Weighted Anderson clusters for the spin-(½, 3/2, 3/2) Heisenberg diamond chain

Each cell n ∈ ℤ has spins aₙ, bₙ and cₙ of lengths ½, 3/2 and 3/2 (ħ = 1), and

H = Σₙ [aₙ·bₙ + aₙ·cₙ + bₙ·aₙ₊₁ + cₙ·aₙ₊₁ + bₙ·cₙ].

Bound the ground-state energy per cell, e, by sharing each coupling among its copies in a finite cluster, equally and then optimally.

Gaps come from the printed, rounded bounds.

If the translates of K add up to H, then e is at least K's lowest level. All bounds are verified and rounded outwards. On the consecutive sites a₁, b₁, c₁, a₂ (written a₁…a₂), equal shares give

K = a₁·b₁ + a₁·c₁ + b₁·a₂ + c₁·a₂ + b₁·c₁.

For total spin 0, with a₁ + b₁ of length 1 or 2, the matrix is [[−35/8, −√15/8], [−√15/8, −33/8]]. The sectors of K begin at −4.75 for total spin 0 (2 multiplets), −3.75 for 1 (4), −1.75 for 2 (4), 1.25 for 3 (3) and 5.25 for 4 (1). So e ≥ −4.75.

On a₁…b₂, equal shares give

K = (1/2) (a₁·b₁ + a₂·b₂) + a₁·c₁ + b₁·a₂ + c₁·a₂ + b₁·c₁.

The lowest sectors of K begin at −4.684 for total spin ½ (8 multiplets), −5.019 for 3/2 (13), −4.137 for 5/2 (12) and −2.122 for 7/2 (8). So e ≥ −5.019.

The lowest multiplet has ⟨a₁·b₁⟩ = 0.53 and ⟨a₂·b₂⟩ = −0.96. To first order, moving part of a positive coupling to a copy with a higher mean raises the level. Optimizing and rounding gives

K = 0.9 a₁·b₁ + 0.1 a₂·b₂ + a₁·c₁ + b₁·a₂ + c₁·a₂ + b₁·c₁.

The lowest sectors of K begin at −3.928 for total spin ½, −4.7181 for 3/2, −3.789 for 5/2 and −1.786 for 7/2. So e ≥ −4.719. This cluster's −4.717 in the table below uses the shares before rounding.

Matrix-product states of bond dimension χ give e ≤ −3.738 (χ = 2), −4.075 (χ = 4) and −4.249999 (χ = 8 to 48). The table has each cluster's lower bound with equal shares, that level's total spin, and the bound with optimized shares. A gap is the distance to −4.249999 as a fraction of |e| ≈ 4.249999.

cluster | spins | states | equal shares | total spin | gap | optimized | gap | time
a₁…a₂ | 4 | 64 | −4.75 | 0 | 12% | −4.75 | 12% | 0.01 s
a₁…b₂ | 5 | 256 | −5.019 | 3/2 | 18% | −4.717 | 11% | 0.03 s
c₁…a₃ | 5 | 256 | −5.019 | 3/2 | 18% | −4.717 | 11% | 0.03 s
b₁…c₂ | 5 | 512 | −4.25 | degenerate | < 0.001% | −4.25 | < 0.001% | 0.01 s

So −4.25 ≤ e ≤ −4.249999. The lower bound comes from the row b₁…c₂, by a separate certificate that is not printed.

The best trial state, averaged over n, has ⟨aₙ·bₙ⟩ = −0.250, ⟨aₙ·cₙ⟩ = −0.250, ⟨bₙ·aₙ₊₁⟩ = −0.250, ⟨cₙ·aₙ₊₁⟩ = −0.250 and ⟨bₙ·cₙ⟩ = −3.250 (uncertified).

With coupling J on bₙ·cₙ, the cluster a₁…b₂ has these rounded best shares. The upper bounds use χ ≤ 16.

J | equal-share bound | shares of aₙ·bₙ | e ≥ | e ≤
0.25 | −3.305 | 0.5, 0.5 | −3.305 | −2.919
0.5 | −3.534 | 0.75, 0.25 | −3.348 | −2.849
1.5 | −6.620 | 11/12, 1/12 | −6.104 | −5.87499
2 | −8.350 | 1, 0 | −7.5 | −7.499999